Frustrating spins 1/2 on a 10-site fragment of the face-centred cubic lattice

All 10 sites have spin s = 1/2. H = Σ J Sᵢ·Sⱼ over 19 bonds:
J = 1 on 1–4, 2–4, 3–4, 3–5, 3–6, 5–8, 6–8, 7–8, 7–9, 7–10
J = x on 1–2, 1–3, 4–5, 4–6, 5–6, 5–7, 6–7, 8–10, 9–10
As x rises from 0, bound the first point x* at which the ground state's total spin changes.

Bounds are rounded outwards (lower ones down, upper ones up), and the intercepts and slopes of the states' lines are rounded up. Percentages come from the printed bounds.

Write H = A + xB. For x ≤ 0, Lieb–Mattis applies to the sublattices {1,2,3,8,9,10} and {4,5,6,7}, of spins 6×1/2 = 3 and 4×1/2 = 2, so S = 1. Let E be the lowest energy with S = 1, and F that of the other 5 sectors. Certified diagonalization (<0.1 s) gives, at x = 0:
S | multiplets | energy ≥ | slope ⟨B⟩ ≤
0 | 42 | −4.161 | 1.310
1 | 90 | −4.191 | 1.529
2 | 75 | −3.419 | 1.511
3 | 35 | −2.115 | 1.688
4 | 9 | −0.001 | 2.072
The one sector left out has energy ≥ 2.499.

Split B into solvable pieces, with S(…) summing spins:
  0.5 S(4,7)·S(5,6) ≥ −0.5×1×(1 + 1) = −1
  S₁·S(2,3) ≥ −(1/2)×(1 + 1) = −1; likewise S₁₀·S(8,9)
  0.25 S(4,5,6)² ≥ 0.25×(1/2)×(3/2) = 0.1875; likewise S(5,6,7)²
Pairs in several pieces get their full J: 2×0.5 = 1 on 4–5, 5–6 (and pairs equivalent by symmetry). Subtract the squares' s(s+1) terms, 1.5×0.75 = 1.125. So B ≥ −1 − 2×1 + 2×0.1875 − 1.125 = −3.75. By Weyl, F ≥ −4.161 − 3.75x while E's state at x = 0 gives E ≤ −4.19 + 1.529x, so x* ≥ 0.029/5.279 ≥ 0.00549.

E and F are concave, so they lie above their chords and below their states' lines ⟨A⟩ + x⟨B⟩. The spin holds while one of E's lines is under F's chords, and has changed once one of F's lines is under E's chords. A coarse scan first finds the spin changed at x = 1, so start there.
x = 1: E ≥ −4.317 with line −1.877 − 2.438x, and F ≥ −4.431 (S = 0) with line −1.569 − 2.861x.
  −4.19 + 1.529x minus F's chord is −0.029 at 0 and 1.77 at 1, so x* ≥ 1×0.029/1.799 ≥ 0.016.
  −1.569 − 2.861x minus E's chord is 2.622 at 0 and −0.113 at 1, so x* ≤ 1×2.622/2.735 ≤ 0.96.
x = 0.5: E ≥ −3.731 with line −3.744 + 0.028x, and F ≥ −3.679 (S = 0) with line −3.926 + 0.495x.
  −4.19 + 1.529x minus F's chord is −0.029 at 0 and 0.2535 at 0.5, so x* ≥ 0.5×0.029/0.2825 ≥ 0.051.
  −1.569 − 2.861x minus E's chord is 0.7315 at 0.5 and −0.113 at 1, so x* ≤ 0.5 + 0.5×0.7315/0.8445 ≤ 0.94.
x = 0.3: E ≥ −3.822 with line −4.073 + 0.84x, and F ≥ −3.824 (S = 0) with line −4.096 + 0.911x.
  −4.19 + 1.529x minus F's chord is −0.029 at 0 and 0.0927 at 0.3, so x* ≥ 0.3×0.029/0.1217 ≥ 0.071.
  −4.096 + 0.911x minus E's chord is 0.095 at 0 and −0.0007 at 0.3, so x* ≤ 0.3×0.095/0.0957 ≤ 0.30.
x = 0.2: E ≥ −3.921 with line −4.147 + 1.135x, and F ≥ −3.922 (S = 0) with line −4.134 + 1.063x.
  −4.19 + 1.529x minus F's chord is −0.029 at 0 and 0.0378 at 0.2, so x* ≥ 0.2×0.029/0.0668 ≥ 0.086.
  −4.134 + 1.063x minus E's chord is 0.057 at 0 and −0.0004 at 0.2, so x* ≤ 0.2×0.057/0.0574 ≤ 0.20.
x = 0.15: E ≥ −3.9808 with line −4.1689 + 1.2549x, and F ≥ −3.9769 (S = 0) with line −4.1463 + 1.1305x.
  [0, 0.15] is safe: at worst, at 0.15, −3.980 < −3.977.
  −4.1689 + 1.2549x minus F's chord is −0.003765 at 0.15 and 0.00408 at 0.2, so x* ≥ 0.15 + 0.05×0.003765/0.007845 ≥ 0.173.
  −4.134 + 1.063x minus E's chord is 0.00625 at 0.15 and −0.0004 at 0.2, so x* ≤ 0.15 + 0.05×0.00625/0.00665 ≤ 0.197.
x = 0.19: E ≥ −3.9325 with line −4.1528 + 1.16x, and F ≥ −3.9327 (S = 0) with line −4.1371 + 1.0763x.
  −4.1528 + 1.16x minus F's chord is −0.0019 at 0.15 and 0.0003 at 0.19, so x* ≥ 0.15 + 0.04×0.0019/0.0022 ≥ 0.1845.
  −4.1371 + 1.0763x minus E's chord is 0.005145 at 0.15 and −0.000103 at 0.19, so x* ≤ 0.15 + 0.04×0.005145/0.005248 ≤ 0.1893.
x = 0.187: E ≥ −3.936 with line −4.1542 + 1.1675x, and F ≥ −3.936 (S = 0) with line −4.1379 + 1.0804x.
  −4.1542 + 1.1675x minus F's chord is −0.002175 at 0.15 and 0.0001225 at 0.187, so x* ≥ 0.15 + 0.037×0.002175/0.0022975 ≥ 0.1850.
  −4.1379 + 1.0804x minus E's chord is 0.0001348 at 0.187 and −0.000124 at 0.19, so x* ≤ 0.187 + 0.003×0.0001348/0.0002588 ≤ 0.1886.

So 0.1850 ≤ x* ≤ 0.1886. The width is 1.9% of the lower end, and Weyl's bound reached 3.0% of that end. To first order in x, S = 0 would cross at (−4.161 + 4.191)/(1.529 − 1.31) ≈ 0.137. Classical spins start to cant near 0.240. Further diagonalization finds a ground state with S = 0 at x = 0.189; S = 1 at x = 0.5; S = 0 at x = 1, 1.5, 2, 3, 5 and 10.